Rotating before bounding: eight Majorana fermions with eight couplings

The γᵢ are Hermitian, with γᵢγⱼ + γⱼγᵢ = 2δᵢⱼ, and act on 16 states, of both fermion parities. A string is a Hermitian product such as iγ₁γ₂, and squares to 1. Enclose the lowest eigenvalue E₀ of
  (a) H = iγ₁γ₂ + iγ₁γ₈ − iγ₂γ₃ + γ₁γ₂γ₃γ₆ − γ₁γ₃γ₄γ₇ − γ₁γ₄γ₆γ₈ + γ₂γ₃γ₄γ₅ + γ₂γ₄γ₇γ₈
  (b) H = −3iγ₁γ₂ + 2iγ₁γ₈ + 3iγ₂γ₃ − 3γ₁γ₂γ₃γ₆ + 3γ₁γ₃γ₄γ₇ − 3γ₁γ₄γ₆γ₈ − 2γ₂γ₃γ₄γ₅ + 4γ₂γ₄γ₇γ₈

Bounds, including intermediate ones, are rounded outwards (lower ones down, upper ones up). Percentages come from the rounded numbers as printed.

(a) A sum Σ aP of mutually anticommuting strings squares to Σ a², so it is at least −√(Σ a²). Splitting the terms into such groups,
  iγ₁γ₂ − iγ₂γ₃ − γ₁γ₃γ₄γ₇ ≥ −√(1 + 1 + 1) = −√3
  γ₂γ₃γ₄γ₅ − γ₁γ₄γ₆γ₈ ≥ −√(1 + 1) = −√2
  γ₁γ₂γ₃γ₆ + iγ₁γ₈ + γ₂γ₄γ₇γ₈ ≥ −√(1 + 1 + 1) = −√3
and E₀ ≥ −√2 − 2√3 ≥ −4.8784.

A unitary U = exp(iθG/2) keeps the spectrum but changes this bound, so G and θ can be chosen to improve it. A string P that anticommutes with G becomes U†PU = cP + i·sPG, where c = cos θ and s = sin θ. G = γ₁γ₂γ₄γ₇ with c = 0.6, s = −0.8 sends
  iγ₁γ₈ → (3i/5)γ₁γ₈ + 0.8γ₂γ₄γ₇γ₈, −iγ₂γ₃ → −(3i/5)γ₂γ₃ + 0.8γ₁γ₃γ₄γ₇, −γ₁γ₃γ₄γ₇ → −0.6γ₁γ₃γ₄γ₇ − (4i/5)γ₂γ₃, γ₂γ₄γ₇γ₈ → 0.6γ₂γ₄γ₇γ₈ − (4i/5)γ₁γ₈
and gives H′ = iγ₁γ₂ − (i/5)γ₁γ₈ + 1.4γ₂γ₄γ₇γ₈ − (7i/5)γ₂γ₃ + 0.2γ₁γ₃γ₄γ₇ + γ₁γ₂γ₃γ₆ − γ₁γ₄γ₆γ₈ + γ₂γ₃γ₄γ₅.
G = iγ₁γ₃γ₄γ₆γ₇γ₈ with c = 0.96, s = 0.28 sends
  iγ₁γ₂ → (24i/25)γ₁γ₂ + (7i/25)γ₂γ₃γ₄γ₆γ₇γ₈, 1.4γ₂γ₄γ₇γ₈ → 1.344γ₂γ₄γ₇γ₈ − 0.392γ₁γ₂γ₃γ₆, −(7i/5)γ₂γ₃ → −(168i/125)γ₂γ₃ + (49i/125)γ₁γ₂γ₄γ₆γ₇γ₈, γ₁γ₂γ₃γ₆ → 0.96γ₁γ₂γ₃γ₆ + 0.28γ₂γ₄γ₇γ₈
and gives H″ = (24i/25)γ₁γ₂ + (7i/25)γ₂γ₃γ₄γ₆γ₇γ₈ − (i/5)γ₁γ₈ + 1.624γ₂γ₄γ₇γ₈ + 0.568γ₁γ₂γ₃γ₆ − (168i/125)γ₂γ₃ + (49i/125)γ₁γ₂γ₄γ₆γ₇γ₈ + 0.2γ₁γ₃γ₄γ₇ − γ₁γ₄γ₆γ₈ + γ₂γ₃γ₄γ₅.
G = γ₃γ₄γ₇γ₈ with c = 0.6, s = −0.8 sends
  −(i/5)γ₁γ₈ → −(3i/25)γ₁γ₈ + 0.16γ₁γ₃γ₄γ₇, 1.624γ₂γ₄γ₇γ₈ → 0.9744γ₂γ₄γ₇γ₈ − (812i/625)γ₂γ₃, 0.568γ₁γ₂γ₃γ₆ → 0.3408γ₁γ₂γ₃γ₆ − (284i/625)γ₁γ₂γ₄γ₆γ₇γ₈, −(168i/125)γ₂γ₃ → −(504i/625)γ₂γ₃ − 1.0752γ₂γ₄γ₇γ₈, (49i/125)γ₁γ₂γ₄γ₆γ₇γ₈ → (147i/625)γ₁γ₂γ₄γ₆γ₇γ₈ + 0.3136γ₁γ₂γ₃γ₆, 0.2γ₁γ₃γ₄γ₇ → 0.12γ₁γ₃γ₄γ₇ + (4i/25)γ₁γ₈
and gives H‴ = (24i/25)γ₁γ₂ + (7i/25)γ₂γ₃γ₄γ₆γ₇γ₈ + (i/25)γ₁γ₈ + 0.28γ₁γ₃γ₄γ₇ − 0.1008γ₂γ₄γ₇γ₈ − (1316i/625)γ₂γ₃ + 0.6544γ₁γ₂γ₃γ₆ − (137i/625)γ₁γ₂γ₄γ₆γ₇γ₈ − γ₁γ₄γ₆γ₈ + γ₂γ₃γ₄γ₅.

Grouping again,
  (24i/25)γ₁γ₂ + γ₂γ₃γ₄γ₅ − γ₁γ₄γ₆γ₈ + (7i/25)γ₂γ₃γ₄γ₆γ₇γ₈ ≥ −1.733
  −(1316i/625)γ₂γ₃ + 0.28γ₁γ₃γ₄γ₇ − (137i/625)γ₁γ₂γ₄γ₆γ₇γ₈ ≥ −2.136
  0.6544γ₁γ₂γ₃γ₆ + (i/25)γ₁γ₈ − 0.1008γ₂γ₄γ₇γ₈ ≥ −0.664
so E₀ ≥ −4.533.

For an upper bound, use the original H and start from the uniform mixture with γ₁γ₂γ₃γ₆ = −1, γ₁γ₃γ₄γ₇ = γ₁γ₄γ₆γ₈ = 1. Apply U in turn for
  G = γ₁γ₂γ₄γ₇, c₁ = 21/29, s₁ = 20/29
  G = iγ₁γ₂γ₃γ₅γ₆γ₈, c₂ = 21/29, s₂ = −20/29
  G = γ₃γ₄γ₇γ₈, c₃ = 15/17, s₃ = −8/17
  G = γ₂γ₄γ₆γ₈, c₄ = 24/25, s₄ = 7/25
Only products of the fixed strings have nonzero means in the starting state, so ⟨iγ₁γ₂⟩ = −c₂s₄ = −147/725, ⟨iγ₁γ₈⟩ = c₁s₃c₄ = −4032/12325, ⟨iγ₂γ₃⟩ = s₁c₃c₄ = 288/493, ⟨γ₁γ₂γ₃γ₆⟩ = −c₃ = −15/17, ⟨γ₁γ₃γ₄γ₇⟩ = c₁c₃c₄ = 1512/2465, ⟨γ₁γ₄γ₆γ₈⟩ = c₂c₄ = 504/725, ⟨γ₂γ₃γ₄γ₅⟩ = s₂ = −20/29, ⟨γ₂γ₄γ₇γ₈⟩ = s₁s₃c₄ = −768/2465. This gives ⟨H⟩ = −147/725 − 4032/12325 − 288/493 − 15/17 − 1512/2465 − 504/725 − 20/29 − 768/2465 = −3122/725 ≤ −4.3062.

Hence −4.533 ≤ E₀ ≤ −4.3062, a gap of 5.3% of the trial energy's depth below the spectrum's mean (at 0). Numerically (uncertified) E₀ ≈ −4.3631, so the lower bound has 75% of the slack.

(b) Grouping the terms,
  −3iγ₁γ₂ + 3iγ₂γ₃ + 3γ₁γ₃γ₄γ₇ ≥ −√(9 + 9 + 9) = −3√3
  −2γ₂γ₃γ₄γ₅ − 3γ₁γ₄γ₆γ₈ ≥ −√(4 + 9) = −√13
  −3γ₁γ₂γ₃γ₆ + 2iγ₁γ₈ + 4γ₂γ₄γ₇γ₈ ≥ −√(9 + 4 + 16) = −√29
and E₀ ≥ −3√3 − √13 − √29 ≥ −14.1869.

G = γ₁γ₂γ₄γ₇ with c = 0.6, s = 0.8 sends
  2iγ₁γ₈ → (6i/5)γ₁γ₈ − 1.6γ₂γ₄γ₇γ₈, 3iγ₂γ₃ → (9i/5)γ₂γ₃ + 2.4γ₁γ₃γ₄γ₇, 3γ₁γ₃γ₄γ₇ → 1.8γ₁γ₃γ₄γ₇ − (12i/5)γ₂γ₃, 4γ₂γ₄γ₇γ₈ → 2.4γ₂γ₄γ₇γ₈ + (16i/5)γ₁γ₈
and gives H′ = −3iγ₁γ₂ + (22i/5)γ₁γ₈ + 0.8γ₂γ₄γ₇γ₈ − (3i/5)γ₂γ₃ + 4.2γ₁γ₃γ₄γ₇ − 3γ₁γ₂γ₃γ₆ − 3γ₁γ₄γ₆γ₈ − 2γ₂γ₃γ₄γ₅.
G = γ₂γ₃γ₆γ₈ with c = 0.96, s = 0.28 sends
  −3iγ₁γ₂ → −(72i/25)γ₁γ₂ + 0.84γ₁γ₃γ₆γ₈, (22i/5)γ₁γ₈ → (528i/125)γ₁γ₈ + 1.232γ₁γ₂γ₃γ₆, 4.2γ₁γ₃γ₄γ₇ → 4.032γ₁γ₃γ₄γ₇ + (147i/125)γ₁γ₂γ₄γ₆γ₇γ₈, −3γ₁γ₂γ₃γ₆ → −2.88γ₁γ₂γ₃γ₆ + (21i/25)γ₁γ₈
and gives H″ = −(72i/25)γ₁γ₂ + 0.84γ₁γ₃γ₆γ₈ + (633i/125)γ₁γ₈ − 1.648γ₁γ₂γ₃γ₆ + 0.8γ₂γ₄γ₇γ₈ − (3i/5)γ₂γ₃ + 4.032γ₁γ₃γ₄γ₇ + (147i/125)γ₁γ₂γ₄γ₆γ₇γ₈ − 3γ₁γ₄γ₆γ₈ − 2γ₂γ₃γ₄γ₅.
G = γ₃γ₄γ₇γ₈ with c = 0.6, s = −0.8 sends
  (633i/125)γ₁γ₈ → (1899i/625)γ₁γ₈ − 4.0512γ₁γ₃γ₄γ₇, −1.648γ₁γ₂γ₃γ₆ → −0.9888γ₁γ₂γ₃γ₆ + (824i/625)γ₁γ₂γ₄γ₆γ₇γ₈, 0.8γ₂γ₄γ₇γ₈ → 0.48γ₂γ₄γ₇γ₈ − (16i/25)γ₂γ₃, −(3i/5)γ₂γ₃ → −(9i/25)γ₂γ₃ − 0.48γ₂γ₄γ₇γ₈, 4.032γ₁γ₃γ₄γ₇ → 2.4192γ₁γ₃γ₄γ₇ + (2016i/625)γ₁γ₈, (147i/125)γ₁γ₂γ₄γ₆γ₇γ₈ → (441i/625)γ₁γ₂γ₄γ₆γ₇γ₈ + 0.9408γ₁γ₂γ₃γ₆
and gives H‴ = −(72i/25)γ₁γ₂ + 0.84γ₁γ₃γ₆γ₈ + (783i/125)γ₁γ₈ − 1.632γ₁γ₃γ₄γ₇ − 0.048γ₁γ₂γ₃γ₆ + (253i/125)γ₁γ₂γ₄γ₆γ₇γ₈ − iγ₂γ₃ − 3γ₁γ₄γ₆γ₈ − 2γ₂γ₃γ₄γ₅.

Grouping again,
  −(72i/25)γ₁γ₂ − 1.632γ₁γ₃γ₄γ₇ + (783i/125)γ₁γ₈ ≥ −7.085
  −iγ₂γ₃ + (253i/125)γ₁γ₂γ₄γ₆γ₇γ₈ ≥ −2.258
  −2γ₂γ₃γ₄γ₅ + 0.84γ₁γ₃γ₆γ₈ − 3γ₁γ₄γ₆γ₈ ≥ −3.703
  −0.048γ₁γ₂γ₃γ₆ ≥ −0.048
so E₀ ≥ −13.094.

For an upper bound, use the original H and start from the uniform mixture with γ₁γ₂γ₃γ₆ = γ₁γ₄γ₆γ₈ = 1, γ₁γ₃γ₄γ₇ = −1. Apply U in turn for
  G = iγ₁γ₃γ₄γ₆γ₇γ₈, c₁ = 3/5, s₁ = 4/5
  G = iγ₁γ₂γ₃γ₅γ₆γ₈, c₂ = 4/5, s₂ = 3/5
  G = γ₂γ₃γ₄γ₇, c₃ = 24/25, s₃ = 7/25
  G = γ₁γ₂γ₄γ₇, c₄ = 24/25, s₄ = 7/25
Then ⟨iγ₁γ₂⟩ = s₃ = 7/25, ⟨iγ₁γ₈⟩ = s₁c₃s₄ = 672/3125, ⟨iγ₂γ₃⟩ = −c₃s₄ = −168/625, ⟨γ₁γ₂γ₃γ₆⟩ = c₁ = 3/5, ⟨γ₁γ₃γ₄γ₇⟩ = −c₃c₄ = −576/625, ⟨γ₁γ₄γ₆γ₈⟩ = c₂c₃ = 96/125, ⟨γ₂γ₃γ₄γ₅⟩ = s₂c₃ = 72/125, ⟨γ₂γ₄γ₇γ₈⟩ = −s₁c₃c₄ = −2304/3125. This gives ⟨H⟩ = −3·(7/25) + 2·(672/3125) + 3·(−168/625) − 3·(3/5) + 3·(−576/625) − 3·(96/125) − 2·(72/125) + 4·(−2304/3125) ≤ −12.1862.

Hence −13.094 ≤ E₀ ≤ −12.1862, a gap of 7.4% of the trial energy's depth below the spectrum's mean (at 0). Numerically E₀ ≈ −12.7396, so the upper bound has 61% of the slack.